Lower bounds from spin-reflection positivity for an acyclic C₁₃H₁₅ radical in the Hubbard model

The molecule is C₁₃H₁₅, with the SMILES [CH2]C(=CC=CC=C)C(=C)C=CC=C. Its 13 carbons, numbered in that order, have one π orbital each, and the 12 bonds are 1–2–…–7, 8–9, 10–11–12–13, 2–8 and 8–10. The Hamiltonian is H = −t Σ hᵢⱼ + U Σ nᵢ↑nᵢ↓, where hᵢⱼ = Σσ (c†ᵢσ cⱼσ + h.c.) hops along a bond. Here t = 1 and U = 1.5, so energies are in units of t.

E(M) is the lowest energy of this finite lattice model with 13 π electrons and Sᶻ = M, that is, with total spin at least M. We certify these energies and the spin gap.

Bounds are rounded outwards (lower ones down, upper ones up), unless marked ≈. Differences and percentages come from the printed numbers, and errors marked < are rounded up.

Atoms 1, 3, 5, 7, 8, 11 and 13 form one sublattice, against six in the other, and we start from half the difference, M = 1/2. Exchange particles and holes for the down spins, with a sign on one sublattice. A state becomes a 1716×1716 matrix W, indexed by the occupations a of seven up electrons and b of seven down holes. H acts as L(W) = TW + WT + D∘W, where T is the spinless hopping, ∘ multiplies entries, and D(a, b) = 10.5 − 1.5a·b. The cross term is minus a Gram matrix.

Replacing a Hermitian W by |W| can't raise that term and changes no other, so some lowest state has W₀ ⪰ 0 (Lieb). If W ≻ 0 and L(W) ⪰ eW, then E(1/2) tr(W₀W) = tr(W₀L(W)) ≥ e tr(W₀W). This matrix form of Barta's bound needs only 1716×1716 factorizations for 2,944,656 amplitudes. The Hückel levels are ±2.141, ±1.755, ±1.537, ±1.122, ±0.732, ±0.422 and 0. W = 1 has L(W) = 2T, so the lowest seven give e ≈ 2×(−7.709) = −15.418. The best determinant found gives −10.69668 and a converged Lanczos vector −11.26869. Errors below are measured from the latter, as shares of the correlation energy between the two, 0.57201.

The matrix exp(−βT) is a projected spin-density-wave state, and multiplying its entries by exp(−gD), a Gutzwiller factor, keeps it positive. With tr W² = 1 and δ = 10⁻⁷ added to the diagonal, the largest e and the Rayleigh quotient bracket E(1/2) (a dash is below −100):

β | g = 0 | g = 0.1 | g = 0.2
0.5 | [−12.25, −8.5] | [−12.6, −8.0] | [−12.8, −7.3]
1 | [−54, −10.45] | [−11.78, −10.40] | [−11.86, −10.1]
3 | [–, −10.69] | [−31, −11.06] | [−20.9, −11.179]

The best lower bound here, at β = 1 and g = 0.1, errs by 89%, and the best upper bound, at β = 3 and g = 0.2, by 16%. The latter state's own lower bound is worse than that of W = 1. Lanczos vectors grown from W = 1 needn't be positive, so δ is tuned for their lower bounds.

steps | least eigenvalue of W | δ | E(1/2) ≥ | error | E(1/2) ≤ | error
8 | −0.01 | 0.03 | −11.73 | 81% | −10.808 | 81%
16 | −0.02 | 0.3 | −13.63 | 413% | −11.252 | 2.9%
32 | −2×10⁻⁵ | 3×10⁻⁴ | −11.73 | 81% | −11.26869 | <0.002%

After 102 Lanczos steps, W's eigenvalues begin 0.918, 0.206, 0.162, 0.143 and 0.126, and 233 of the 1716 are below 10⁻⁷. With δ = 10⁻⁹ it proves −11.26871 ≤ E(1/2) ≤ −11.26869, in 46 s. Other sectors go the same way.

M | size of W | free electrons | E(M) ≥ | E(M) ≤ | E(M) − E(M − 1)
1/2 | 1716 | −15.418 | −11.2688 | −11.2686 | –
3/2 | 1287 | −14.574 | −10.6667 | −10.6666 | [0.6019, 0.6022]
5/2 | 715 | −13.110 | −9.5992 | −9.5991 | [1.0674, 1.0676]
7/2 | 286 | −10.866 | −7.9454 | −7.9453 | [1.6537, 1.6539]
9/2 | 78 | −7.792 | −5.6656 | −5.6655 | [2.2797, 2.2799]
11/2 | 13 | −4.282 | −3.1603 | −3.1602 | [2.5052, 2.5054]
13/2 | 1 | 0.000 | 0.0000 | 0.0000 | [3.1602, 3.1603]

So the ground state is a doublet, and the lowest state of higher spin is 0.6019 to 0.6022 above it, against 0.844 for free electrons.